A band-filling lower bound for the Hubbard model on the ruby lattice at n = 5/3

Spin-½ electrons move on an infinite two-dimensional lattice with sites A, B, C, D, E and F in each cell. Each cell's bonds, with the far end's cell offset in brackets, are of two types:
  α: A–B, A–F, B–C, C–D, D–E, E–F
  β: A–C(1,0), F–D(1,0), A–E(0,1), B–D(0,1), E–C(1,−1), F–B(1,−1)
Each site has four bonds.

  H = −Σ_bonds t T_ij + Σ_sites U d_i,

with T_ij = Σ_σ (c†_iσ c_jσ + h.c.), n_i = n_i↑ + n_i↓ and d_i = n_i↑ n_i↓. Here t = 1 and U = 3. There are n = 5/3 electrons per site, or 10 per cell, and e is the ground-state energy per site. How well does Pauli's principle for the Hubbard operators bound e?

Bounds are rounded outwards (lower ones down, upper ones up), and a tiny safety margin can shift even round values. Gaps come from the printed numbers.

All sites are equivalent, so a ground state averaged over lattice symmetries and spin rotations has ⟨n_iσ⟩ = 5/6. Split c_σ into ξ_σ = c_σ(1 − n_−σ) and η_σ = c_σ n_−σ. Their mean anticommutators are 1/6 and 5/6, with no cross term. On a site Σ_σ η†η = 2d and ξ†η = 0, so for any μ and λ, H − μN is a quadratic form in (ξ, η). Each level ε of the hopping matrix gives it the block [[ε − μ, ε − λ], [ε − λ, ε − μ + 1.5]]. Since 0 ≤ A†A ≤ {A, A†} for any sum A of these operators, the matching block of occupations lies between 0 and diag(1/6, 5/6). Its least energy f is the sum of the negative eigenvalues of that diagonal matrix times the form's block. They solve E² − τE + D = 0, with τ the product's trace and D its determinant. With both spins,
  e ≥ (5/3)μ + 2 avg f(ε),
where avg is the mean over the levels.

At wave vector k the levels solve ε⁶ − 12ε⁴ + (4 + 4 cos k₁ + 4 cos k₂ + 4 cos(k₁ − k₂))ε³ + (24 − 8 cos k₁ − 8 cos k₂ − 8 cos(k₁ − k₂))ε² − 6 + 4 cos k₁ + 4 cos k₂ + 2 cos 2k₁ − 4 cos(k₁ + k₂) + 4 cos(k₁ − k₂) + 2 cos 2k₂ − 4 cos(2k₁ − k₂) − 4 cos(k₁ − 2k₂) + 2 cos(2k₁ − 2k₂) = 0. Let w sum the products of t over the walks of j steps from A to each site. By j:
    1: 1 on B, F, E(0,1), C(1,0). Σw² = 4.
    2: 4 on A; 2 on D(0,1), D(1,0); 1 on F(−1,1), C, E, E(0,1), F(0,1), B(1,−1), B(1,0), C(1,0). Σw² = 32.
    3: 8 on 4 sites; 2 on 13 sites including the start; 1 on 6 sites. Σw² = 314.
    4: 32 on A; 20 on D(0,1), D(1,0); 14 on E(0,1), C(1,0); 13 on 6 sites; 6 on B, F; 4 on 3 sites; 3 on 12 sites; 2 on 6 sites; 1 on 6 sites. Σw² = 3488.
    5: 79 on E(0,1), C(1,0); 78 on B, F; 40 on A; 36 on D(0,1), D(1,0); 33 on 4 sites; 32 on D, D(1,1); 30 on 4 sites; 20 on 6 sites; 11 on C, E; 7 on 4 sites; 6 on F(−1,2), B(2,−1); 5 on 6 sites; 4 on 10 sites; 3 on 8 sites; 1 on 6 sites. Σw² = 42144.
    6: 314 on A; 220 on D(0,1), D(1,0); 188 on E(0,1), C(1,0); 164 on 4 sites; 160 on C, E; 120 on B, F; 80 on D(1,1); 74 on A(−1,1), A(1,−1); 68 on 4 sites; 60 on 8 sites; 50 on 4 sites; 40 on D(−1,1), D(1,−1); 32 on 3 sites; 28 on 4 sites; 16 on 4 sites; 12 on D(−1,2), D(2,−1); 8 on 12 sites; 6 on 6 sites; 4 on 14 sites; 1 on 6 sites. Σw² = 540250.
The moment M_j = avg ε^j is (−1)^j w at the start, and M_2j = Σw². These and longer walks give M_1 = 0, M_2 = 4, M_3 = −2, M_4 = 32, M_5 = −40, M_6 = 314, M_7 = −616 and M_8 = 3488.

A site's |t| add up to 4, so x = ε/4 lies in [−1, 1], and any polynomial p(x) ≤ f there gives a bound. It suffices that p ≤ 0, p ≤ τ and p² − τp + D ≥ 0, which exact root isolation confirms. The mean of x^j is M_j/4^j, shown rounded where it is long.
  μ = 4.8, λ = 4: τ = ε − 3.55, D = −(1/72)ε − 1/45, p = −0.361x² + 3.805x − 3.579, and 8 + 2(−3.579 − 0.361 × 0.25) gives e ≥ 0.6615.
  μ = 3.5, λ = 2.6: τ = ε − 2.25, D = −(1/24)ε + 1/30, p = −1.043x⁴ − 1.218x³ − 0.162x² + 4.113x − 2.26, and 35/6 + 2(−2.26 − 0.162 × 0.25 − 1.218 × (−0.031250) − 1.043 × 0.125) gives e ≥ 1.0477.
  μ = 3.7, λ = 2.7: τ = ε − 2.45, D = −(5/72)ε + 17/144, p = −1.126x⁶ − 1.964x⁵ − 0.737x⁴ + 0.241x³ + 0.116x² + 3.993x − 2.455, and 37/6 + 2(−2.455 + 0.116 × 0.25 + 0.241 × (−0.031250) − 0.737 × 0.125 − 1.964 × (−5/128) − 1.126 × 0.076660) gives e ≥ 1.0961.
For the last, with each entry rounded from its exact value:
ε | τ | D | roots | f | p
−4 | −6.450 | 0.396 | −6.388, −0.062 | −6.450 | −6.472
−3 | −5.450 | 0.326 | −5.389, −0.061 | −5.450 | −5.454
−2 | −4.450 | 0.257 | −4.391, −0.059 | −4.450 | −4.455
−1 | −3.450 | 0.188 | −3.395, −0.055 | −3.450 | −3.451
0 | −2.450 | 0.118 | −2.401, −0.049 | −2.450 | −2.455
1 | −1.450 | 0.049 | −1.416, −0.034 | −1.450 | −1.451
2 | −0.450 | −0.021 | −0.492, 0.042 | −0.492 | −0.524
3 | 0.550 | −0.090 | −0.132, 0.682 | −0.132 | −0.193
4 | 1.550 | −0.160 | −0.097, 1.647 | −0.097 | −1.932

Upper bounds come from trial states. Uncorrelated sites, filled at random so as to minimize just the on-site terms, have energy 2. A Hartree–Fock state with no appreciable local spins and about equal densities on all sites gives e ≤ 1.1894. Separate strips holding 11/12 of the bonds, in matrix-product states of bond dimension 50, give e ≤ 1.2272. A gap is the distance from a lower bound to 1.1894, relative to the energy 2 − 1.1894 = 0.8106 gained over the uncorrelated sites.

Higher degrees use longer walks:
highest degree allowed | μ | λ | lower bound | gap | seconds
2 | 4.8 | 4 | 0.6615 | 65% | 0.3
4 | 3.5 | 2.6 | 1.0477 | 17% | 0.2
6 | 3.7 | 2.7 | 1.0961 | 12% | 0.2
8 | 3.82 | 2.7 | 1.1017 | 11% | 0.2
12 | 3.63 | 2.58 | 1.1177 | 8.8% | 0.3
16 | 3.64 | 2.52 | 1.1226 | 8.2% | 0.4
24 | 3.61 | 2.46 | 1.1260 | 7.8% | 0.8

Bounding the two parts of H separately gives −0.8986 for the free band (at degree 24) and 2 for the on-site term, or 1.1014 together, a gap of 11%. With λ = μ, so that no multiple of ξ†η = 0 is added to H − μ Σ c†c, degree 24 gives 0.6056 in place of 1.1260.

Anderson's bound instead spreads one cell of H − μN over equivalent terms of an operator h on the sites A00 B00 F00 D01 E01 C10, numbered from 1, and takes its lowest level over all particle numbers. Sites are named by position, so B10 is site B of cell (1,0). The best weights, at μ = 5.45, round to
  h = −2.85 T_12 − 2.61 T_13 − 0.54 T_45 − 2.03 T_15 − 2.09 T_16 − 0.13 T_24 − 1.75 T_56 + 10.14 d_1 + 4.18 d_2 + 3.68 d_3 − 0.05 d_4 + 0.06 d_5 − 0.01 d_6 − 16.42 n_1 − 6.22 n_2 − 5.46 n_3 − 0.52 n_4 − 2.38 n_5 − 1.7 n_6.
With 0, 1, 2, … electrons the lowest levels are about 0.00, −18.22, −30.21, −35.73, −40.22, −43.82, −46.63, −47.47, −48.306, −48.312, −48.317, −48.316, −47.40. The proved minimum gives e ≥ [−48.3171 + 5.45 × 10]/6 ≥ 1.0304. A separate certificate, not shown, has less rounded coefficients, and its own minimum over all particle numbers gives 1.0310.
Below, n varies, and new upper bounds are from mean-field states.
n | separate parts | degree 24 | cluster | upper bound
1 | −1.6680 | −1.1624 | −1.3639 | −0.9236
5/4 | −0.8498 | −0.5919 | −0.8114 | −0.4211
3/2 | 0.2651 | 0.3260 | 0.1345 | 0.4580
5/3 | 1.1014 | 1.1260 | 1.0310 | 1.1894
7/4 | 1.5464 | 1.5560 | 1.4999 | 1.5957
The cluster never beats the degree-24 bound here.

Result: 1.1260 ≤ e ≤ 1.1894, a gap of 7.8%. The lower bound comes from band filling at degree 24, by a separate certificate that is not shown.